A one-dimensional cluster A₂B₂ with contact forces

The real line holds two bosons A of mass 4 and two bosons B of mass 5. H = Σpᵢ²/2mᵢ + Σgᵢⱼδ(xᵢ − xⱼ) over six pairs (ħ = 1), where g(AA) = −1, g(AB) = −3 and g(BB) = −1. Is A₂B₂ stable, and where is the bottom E of its spectrum?

Decimal bounds, including those on the margin of stability, are rounded outwards (lower ones down, upper ones up). Percentages come from the printed bounds.

A pair of reduced mass μ has the cusp exp(−κ|x|), with κ = −μg: κ(AA) = 1 × 2 = 2, κ(AB) = 3 × 20/9 = 20/3 and κ(BB) = 1 × 5/2 = 5/2. So A₂ is bound at −½ × 2 × 1 = −1, AB is bound at −½ × 20/3 × 3 = −10 and B₂ is bound at −½ × 5/2 × 1 = −5/4.

Hall–Post: the internal kinetic energy is the sum of the pairs' relative ones with weights (mᵢ + mⱼ)/18, and each weight divides that pair's energy. That gives E ≥ −1/(4/9) − 4 × 10/(1/2) − (5/4)/(5/9) = −169/2 = −84.5000.

Barta: E is at least the least Hψ/ψ of any positive ψ. The product ψ of the six cusps cancels every δ, and decays in each gap at the rate a = Σκ of the pairs spanning it. With vᵢ = −∂ᵢ ln ψ/mᵢ, the four orderings up to reflection have
ordering | a | v | Hψ/ψ = −Σ½mv² | probability, rounded to sum to 1
AABB | 46/3, 80/3, 95/6 | −23/6, −17/6, 13/6, 19/6 | −529/18 − 289/18 − 845/72 − 1805/72 = −329/4 | 0.2506
ABAB | 46/3, 107/6, 95/6 | −23/6, −1/2, 1/2, 19/6 | −529/18 − 5/8 − 1/2 − 1805/72 = −667/12 | 0.3746
ABBA | 46/3, 107/6, 46/3 | −23/6, −1/2, 1/2, 23/6 | −529/18 − 5/8 − 5/8 − 529/18 = −2161/36 | 0.1934
BAAB | 95/6, 107/6, 95/6 | −19/6, −1/2, 1/2, 19/6 | −1805/72 − 1/2 − 1/2 − 1805/72 = −1841/36 | 0.1814
The least value, in AABB, proves E ≥ −329/4 = −82.2500. The probabilities go as 1/Πa, halved for ABBA and BAAB with no separate mirror image, and averaging with their unrounded values gives E ≤ −62.3177.

The v need not be a gradient. Squaring ∂ᵢ + mᵢvᵢ proves E ≥ −max Σ½mv² whenever the separation speeds of two neighbours, before and after their exchange, add up to at least −2g: 2 for AA, 6 for AB and 2 for BB. The optimum rounds to this, with v reversed and negated in mirror images.
ordering | v | Σ½mv²
AABB | −3.41, −2.41, 1.82, 2.82 | 63.0344
ABAB | −3.92, −0.94, 0.83, 3.4 | 63.2196
ABBA | −3.93, −0.5, 0.5, 3.93 | 63.0296
BAAB | −3.52, −0.5, 0.5, 3.52 | 62.952
In ABAB, for instance, AB has 2.98 + 3.02 = 6 with BAAB, BA has 1.77 + 4.23 = 6 with AABB and AB has 2.57 + 3.43 = 6 with ABBA. Hence E ≥ −63.2196.

For an upper bound, let the rate in a gap depend freely on the two groups that it separates: a = 15.2 for A–AB₂, 16.3 for B–A₂B, 25.1 for A₂–B₂ and 18.9 for AB–AB.
ordering | probability | v | Σ½mv² | contacts Σga
AABB | 0.2733 | −3.8, −2.475, 1.76, 3.26 | 75.44 | −15.2 − 75.3 − 16.3 = −106.8
ABAB | 0.3629 | −3.8, −0.74, 0.65, 3.26 | 57.66 | −45.6 − 56.7 − 48.9 = −151.2
ABBA | 0.1946 | −3.8, −0.74, 0.74, 3.8 | 60.50 | −45.6 − 18.9 − 45.6 = −110.1
BAAB | 0.1692 | −3.26, −0.65, 0.65, 3.26 | 54.83 | −48.9 − 18.9 − 48.9 = −116.7
The unrounded entries give E ≤ −62.6369, and sums of 3, 8 and 24 such functions, with identical particles told apart and then symmetrized, give −62.7089, −62.8072 and −62.8268 (1.2 s).

Against E ≤ −62.8268, relative gaps are 34% for Hall–Post, 31% for Barta and 0.41% for the unrounded v, whose bound is −63.0854 (8 ms). Uncertified, the optimum's multipliers (and the trial state) give probability 0.350 (0.364) to ABAB, 0.306 (0.287) to AABB and 0.189 (0.188) to ABBA, the trial state's three likeliest orderings, while ⟨δ⟩ is 7.21 (7.30) for AA, 9.27 (9.20) for AB and 7.77 (7.96) for BB.

The same bound on the fragments gives thresholds of at least −26.4500 for A + AB₂, at least −25.3819 for B + A₂B, −20 for AB + AB and −9/4 for A₂ + B₂. So A₂B₂ is stable, by at least 36.3768, or about 58% of |E|.